Two strictly correlated electrons in a power-law cloud with a dome-shaped core

In continuous three-dimensional space, two electrons have a density ρ that is the sum of a part ∝ (1 − r²/4)² for r < 2, holding 1, and a part ∝ (1 + r²/16)⁻⁴, holding 1. Pairs at distance d repel with w = 1/d. V is the least mean repulsion of any plan, a joint distribution of the two positions with density ρ.

Bounds on the repulsion are rounded outwards (lower ones down, upper ones up). Gaps come from the printed numbers.

The distance is at most r₁ + r₂, with equality on opposite sides of the centre. Its mean is therefore at most ∫rρ ≈ 1·1.09375 + 1·3.395 ≈ 4.489, and as w is falling and convex, V ≥ w(∫rρ) ≥ 0.222. Placing the second electron at −r₁ gives V ≤ ∫ρ/(4r) ≤ 0.380. Convexity also makes it best to match small radii with large ones, since swapping partners brings two distances closer together whenever one pair has both larger radii. With N(r) the mean number within r, the optimal plan has N(r₁) = t and N(r₂) = 2 − t, for t uniform in (0, 1). The two radii meet at r = 1.52.

To bound its energy, cut t into K equal slices. Since w is convex, a pair's mean repulsion in a slice is at least w at its mean distance (Jensen), and at most the chord of w there, drawn across all distances that the positions' ranges allow (w at the least, if they are unbounded). For K = 5, with the chords from unrounded radii:
t | inner radius | outer radius | mean distance | repulsion ≥ | ≤
0 to 0.2 | 0 to 0.731 | 4.65 to ∞ | 0.5380 + 6.598 | 0.1401 | 0.2151
0.2 to 0.4 | 0.731 to 0.958 | 3.39 to 4.65 | 0.8504 + 3.956 | 0.2080 | 0.2131
0.4 to 0.6 | 0.958 to 1.14 | 2.56 to 3.39 | 1.05 + 2.96 | 0.2493 | 0.2534
0.6 to 0.8 | 1.14 to 1.32 | 1.83 to 2.56 | 1.232 + 2.186 | 0.2925 | 0.2978
0.8 to 1 | 1.32 to 1.52 | 1.52 to 1.83 | 1.4179 + 1.6562 | 0.3252 | 0.3276

Averaging over the slices, with the last upper bound standing for V in gap/V:
K | V ≥ | V ≤ | gap/V | time
1 | 0.222 | 0.658 | 178% | <0.01 s
2 | 0.237 | 0.330 | 38% | <0.01 s
5 | 0.24302 | 0.26140 | 7.5% | 0.01 s
20 | 0.24477 | 0.24699 | 0.91% | 0.03 s
100 | 0.245047 | 0.245289 | 0.099% | 0.1 s
500 | 0.245081 | 0.245112 | 0.013% | 0.6 s

The dual certificate is the Kantorovich potential u, with u′(r) = w′(r + f), where f is the partner's radius, and u(∞) = 0. Then u(r₁) + u(r₂) − w(d) is greatest on the plan, where it equals 0.466, so V = ∫ρu − 0.466. Uncertified values:
r | N(r) | f | w(r + f) | u(r) | u(f)
0.26 | 0.010 | 10.7 | 0.091 | 0.465 | 0.092
0.45 | 0.052 | 7.15 | 0.132 | 0.462 | 0.135
0.66 | 0.152 | 5.14 | 0.172 | 0.457 | 0.181
0.85 | 0.297 | 3.94 | 0.209 | 0.450 | 0.224
1 | 0.443 | 3.19 | 0.239 | 0.443 | 0.261
1.1 | 0.552 | 2.74 | 0.260 | 0.437 | 0.289
1.3 | 0.776 | 1.90 | 0.312 | 0.420 | 0.357
1.4 | 0.883 | 1.67 | 0.326 | 0.410 | 0.381
1.6 | 1.066 | 1.45 | 0.328 | 0.389 | 0.405
2.2 | 1.304 | 1.23 | 0.292 | 0.330 | 0.427
3.4 | 1.602 | 0.956 | 0.230 | 0.250 | 0.445
5.2 | 1.853 | 0.652 | 0.171 | 0.179 | 0.458